The anatomy of a DQG certificate for ClSiC, (7e, 7o)

The model geometry is Cs, with these bond lengths in Å: Si–C 1.73; Si–Cl 2.05. Angle: Cl–Si–C 132°. H is the Coulomb Hamiltonian of 7 electrons in the 7 natural orbitals of a ²A′ CASSCF/def2-TZVP solution, with 15 inner orbitals (12 a′, 3 a″) kept full. This finite model is defined by its integrals in double precision, and its lower bounds say nothing about the continuum.

Orbitals (Cs labels; main atomic weights):
1 (a′): σ(Si–C); C 2s 54%, Si 3p 18%
2 (a″): π(Si–C); C 2p 57%, Si 3p 41%
3 (a′): mixed; C 2p 29%, Si 3s 27%, Si 3p 22%
4 (a′): on C; C 2p 76%, Si 3p 12%
5 (a′): in-plane π*(Si–C); C 2p 57%, Si 3p 20%
6 (a″): π*(Si–C); Si 3p 53%, C 2p 43%
7 (a′): σ*(Si–C); Si 3p 36%, C 2p 22%, Si 3s 20%

The determinant Φ with occupations |2221000⟩ and unpaired spins up lies at −786.1214 hartree. E is H's lowest doublet eigenvalue, in millihartree (mEh) from there, and −E will be called the correlation energy. Which spin and symmetry blocks of the D, Q and G conditions carry the lower bound, and which squares hold its slack?

Energy bounds are rounded outwards (lower ones down, upper ones up). The gaps and percentages that follow come from the printed numbers, except the channels' shares in Φ and Ψ, which are rounded to add up to 100%.

⟨H⟩ is linear in the one- and two-electron density matrices (the moments), so its minimum under conditions that every state obeys is a lower bound, here certified in interval arithmetic. The minimizing moments are called the optimum. With annihilators a, occupations n = a†a and their total N, ⟨B†B⟩ ≥ 0 for any linear combination B of monomials aa (D), a†a† (Q) or a†a (G). For aaa (T1) or a†aa (T2), the three-electron terms cancel in ⟨B†B + BB†⟩ ≥ 0. T2′ is ⟨B†B + CC†⟩ ≥ 0, where C is of type a†aa and B adds single annihilators to it. The moments are averaged over the doublet (Φ's and Ψ's below, too), and obey the sum rules ⟨S²⟩ = 3/4 and ⟨X(N − 7)⟩ = 0 for X = 1 or a†a. So the 7 electrons form 15/2 singlet and 27/2 triplet pairs, as do the 7 holes. The singlet operators are P(p,q) = (a_p↑a_q↓ + a_q↑a_p↓)/√2, P(p,p) = a_p↑a_p↓ and C(p,q) = (a†_p↑a_q↑ + a†_p↓a_q↓)/√2, and the triplets are represented by R(p,q) = a_p↑a_q↑ and M(p,q) = a†_p↑a_q↓. Each condition thus splits into a singlet and a triplet channel, which are matrices with a row for each operator.

Full CI (404 ²A′ functions) gives a state Ψ with the leading weights |2221000⟩ 0.804, |2201200⟩ 0.059, |2111110⟩ 0.036, |2021020⟩ 0.025, |2121010⟩ 0.011, |2211100⟩ 0.0098 and occupations 1.979, 1.864, 1.774, 1.004, 0.217, 0.140, 0.023. Another doublet lies only about 36 mEh higher, so an optimum may resemble a mixture of states more than Ψ. Ψ proves E ≤ −133.04 and is numerically exact, so a lower bound's gap to that is its own slack. DQG gives E ≥ −169.4 in 0.1 s, a gap of 36.36 mEh, or 27% of the correlation energy.

The multipliers found write H − L = Σ w B†B, with L the bound and w ≥ 0 in mEh, up to the sum rules and the spin average. So in Φ the squares add up to −L = 169.4 mEh. These are the largest, with the leading terms of each normalized B (all such details are uncertified).
block | terms of B that annihilate Φ | its other terms | w | ⟨B†B⟩ in Φ | product
G singlet A′ | 0.46 C(3,5) − 0.45 C(2,6) − 0.39 C(1,7) + … | 0.24 C(5,3) − 0.22 C(6,2) + 0.18 C(4,4) − 0.10 C(7,4) − 0.09 C(3,3) + … | 806 | 0.12 | 96.7
Q singlet A′ | 0.67 P†(1,1) − 0.36 P†(1,3) + 0.30 P†(4,4) + … | 0.13 P†(5,5) + 0.10 P†(6,6) − 0.06 P†(4,7) + 0.05 P†(7,7) − 0.03 P†(5,7) + … | 388 | 0.033 | 12.8
D singlet A′ | 0.58 P(7,7) + 0.55 P(6,6) + 0.41 P(5,5) + … | 0.19 P(3,3) + 0.13 P(2,2) + 0.08 P(1,1) − 0.05 P(1,3) + … | 154 | 0.060 | 9.24
G triplet A′ | 0.66 M(1,7) − 0.41 M(1,1) + 0.39 M(1,3) + … | −0.06 M(6,2) − 0.06 M(7,4) − 0.05 M(5,4) − 0.05 M(7,1) − 0.05 M(4,3) + … | 406 | 0.010 | 4.06
That is 72% of the sum.

In Ψ they add up to the gap, and the bound would be exact if every B annihilated Ψ. These are the largest there.
block | terms of B that annihilate Φ | its other terms | w | ⟨B†B⟩ in Ψ | product
G singlet A′ | 0.46 C(3,5) − 0.45 C(2,6) − 0.39 C(1,7) + … | 0.24 C(5,3) − 0.22 C(6,2) + 0.18 C(4,4) − 0.10 C(7,4) − 0.09 C(3,3) + … | 806 | 0.0055 | 4.43
G triplet A′ | 0.66 M(1,7) − 0.41 M(1,1) + 0.39 M(1,3) + … | −0.06 M(6,2) − 0.06 M(7,4) − 0.05 M(5,4) − 0.05 M(7,1) − 0.05 M(4,3) + … | 406 | 0.0068 | 2.76
Q singlet A′ | 0.67 P†(1,1) − 0.36 P†(1,3) + 0.30 P†(4,4) + … | 0.13 P†(5,5) + 0.10 P†(6,6) − 0.06 P†(4,7) + 0.05 P†(7,7) − 0.03 P†(5,7) + … | 388 | 0.0054 | 2.10
G singlet A″ | 0.55 C(1,2) + 0.44 C(3,6) + 0.41 C(6,7) + … | 0.09 C(6,3) − 0.04 C(4,2) − 0.04 C(5,2) + 0.03 C(7,2) + … | 283 | 0.0067 | 1.90
That is 31% of the sum.

Each channel's share of those two sums, over all its squares before rounding, and the bound without it:
channel | rows | in Φ | in Ψ | E ≥ without it | factor on the gap
D singlet | 28 | 10% | 8% | −175.7 | ×1.17
D triplet | 21 | < 1% | 5% | −170.1 | ×1.02
Q singlet | 28 | 12% | 15% | −192.3 | ×1.63
Q triplet | 21 | < 1% | < 1% | −169.4 | ×1.00
G singlet | 49 | 67% | 42% | −707 | ×15.8
G triplet | 49 | 11% | 30% | −184.9 | ×1.43

Without the G singlet, the optimum violates G, for example on orbitals 2 [π(Si–C)], 3 [mixed], 5 [in-plane π*(Si–C)] and 6 [π*(Si–C)]. Take B₁ = a†₅↑a₃↑, B₂ = a†₅↓a₃↓ and B₃ = a†₂↑a₆↑.
rounded mean of | Ψ | optimum
B₁†B₁ = n₃↑(1−n₅↑) = n₃↑ − n₃↑n₅↑ | 0.870 | 0.587
B₂†B₂ = n₃↓(1−n₅↓) = n₃↓ − n₃↓n₅↓ | 0.870 | 0.587
B₃†B₃ = (1−n₂↑)n₆↑ = n₆↑ − n₂↑n₆↑ | 0.053 | 0.216
B₁†B₂ = a†₃↑a₅↑a†₅↓a₃↓ = −a†₃↑a†₅↓a₅↑a₃↓ | 0.004 | −0.015
B₁†B₃ = a†₃↑a₅↑a†₂↑a₆↑ = −a†₂↑a†₃↑a₆↑a₅↑ | 0.022 | 0.352
B₂†B₃ = a†₃↓a₅↓a†₂↑a₆↑ = −a†₂↑a†₃↓a₆↑a₅↓ | 0.104 | 0.341
For B = B₁ + B₂ − 2B₃, the last column gives ⟨B†B⟩ = 0.587 + 0.587 + 4×0.216 − 2×0.015 − 4×0.352 − 4×0.341 = −0.764, against 1.456 in Ψ.

Without the Q singlet, the optimum violates Q, for example on orbital 2 [π(Si–C)]. For B = a†₂↑a†₂↓, B†B = (1−n₂↑)(1−n₂↓) = 1 − n₂↑ − n₂↓ + n₂↑n₂↓ has the mean 0.036 in Ψ, but −0.060 in that optimum.

Without the G triplet, the optimum violates G, for example on orbital 3 [mixed]. For B = a†₃↑a₃↓, B†B = (1−n₃↑)n₃↓ = n₃↓ − n₃↑n₃↓ has the mean 0.030 in Ψ, but −0.018 in that optimum.

Without the D singlet, the optimum violates D, for example on orbitals 3 [mixed] and 5 [in-plane π*(Si–C)]. Take B₁ = a₃↓a₃↑ and B₂ = a₅↓a₅↑.
rounded mean of | Ψ | optimum
B₁†B₁ = n₃↑n₃↓ | 0.857 | 0.867
B₂†B₂ = n₅↑n₅↓ | 0.075 | 0.045
B₁†B₂ = a†₃↑a†₃↓a₅↓a₅↑ | −0.239 | −0.238
In the last column the cross term's size exceeds the Cauchy–Schwarz limit √(0.867×0.045) = 0.198. For B = B₁ + 3B₂, ⟨B†B⟩ = 0.867 + 9×0.045 − 6×0.238 = −0.156, against 0.098 in Ψ.

Dropping a single symmetry block of G gives these lower bounds, and factors on the gap.
symmetry | rows | singlet | triplet
A′ | 29 | −697 (×15.5) | −184.0 (×1.40)
A″ | 20 | −181.5 (×1.33) | −171.2 (×1.05)

Adding three-index channels to DQG, one at a time:
added | rows | E ≥ | gap closed | seconds
T1 doublet | 112 | −151.87 | 48% | 0.2
T1 quartet | 35 | −165.7 | 10% | 0.1
T2′ doublet | 350 | −135.98 | 92% | 1.4
T2′ quartet | 147 | −154.0 | 42% | 0.3
all four | 644 | −135.97 | 92% | 1.9